Building the Kantorovich potential of three electrons on 6 sites of a triangular lattice

A finite lattice model has three electrons, at most one per site. Along two unit vectors at 60°, the sites are A (2,0), B (3,0), C (1,1), D (2,1), E (0,2), F (2,2):

    A B
   C D
  E   F

The gate-screened pair energy 120(1/r − 1/√(r² + 36)) is rounded to w = 100, 50, 41, 27 at squared distances r² = 1, 3, 4, 7. The mean occupations are ρ = A 0.4, B 0.9, C 0.2, D 0.5, E 0.1, F 0.9. A plan is a mixture of configurations (lists of occupied sites) with these means, and V is the least mean repulsion of any plan. No quantum state with these occupations has less.

The pair energies are
    B   C   D   E   F
A 100 100 100  41  41
B      50 100  27  50
C         100 100  50
D              50 100
E                  41

Given any potential u on the sites, call a configuration's repulsion minus its sum of u its net energy. If c is the lowest of the 20 net energies, averaging gives V ≥ c + Σ u_i ρ_i. Start from u = 0. The lowest configuration is BEF, so V ≥ c = 27 + 50 + 41 = 118.

If every lowest configuration has at most k electrons in a set S, but ρ(S) > k, raising u on S by δ gains δ(ρ(S) − k), until a fuller configuration ties. Each step scans many sets for an S with a large gain. It lists the configurations that are lowest, then one that ties with them soonest and its present net energy.
1. S = ABDF has ρ = 2.7 but gets 2 from BEF. ABF has 3 there, at 191, so δ = 73. Now u = (73, 73, 0, 73, 0, 73), c = −28, V ≥ 169.1.
2. S = D has ρ = 0.5 but gets none from ABF, BEF. ADF has 1 there, at 241 − 73 − 73 − 73 = 22, so δ = 50. Now u = (73, 73, 0, 123, 0, 73), c = −28, V ≥ 194.1.
3. S = C has ρ = 0.2 but gets none from ABF, ADF, BEF. BCF has 1 there, at 150 − 73 − 73 = 4, so δ = 32. Now u = (73, 73, 32, 123, 0, 73), c = −28, V ≥ 200.5.
4. S = BD has ρ = 1.4 but gets 1 from ABF, ADF, BCF, BEF. BDE has 2 there, at 177 − 73 − 123 = −19, so δ = 9. Now u = (73, 82, 32, 132, 0, 73), c = −37, V ≥ 204.1.

The lowest configurations can now be mixed into ρ, and such a plan attains the bound:
probability | configuration | repulsion | sum of u
0.3 | ABF | 100 + 41 + 50 = 191 | 228
0.3 | BDF | 100 + 50 + 100 = 250 | 287
0.2 | BCF | 50 + 50 + 50 = 150 | 187
0.1 | ADF | 100 + 41 + 100 = 241 | 278
0.1 | BDE | 100 + 27 + 50 = 177 | 214
Hence V = 0.3·191 + 0.3·250 + 0.2·150 + 0.1·241 + 0.1·177 = 204.1, which is 45.42 below the mean field, Σ_{i<j} w_ij ρ_i ρ_j = 249.52. Relative to that 45.42, the gap was 190% initially, 77% after step 1, 22% after step 2 and 7.9% after step 3.

A state with this density exceeds V by its mean net energy above c. The next configurations are AEF (14 above), ADE (23 above), DEF (23 above), BCD (41 above), ABD (50 above) and ABE (50 above), which ties with two others. So any state with this density, quantum or classical, whose repulsion is at most 205.5 has at least 90% of its probability on the six lowest ones.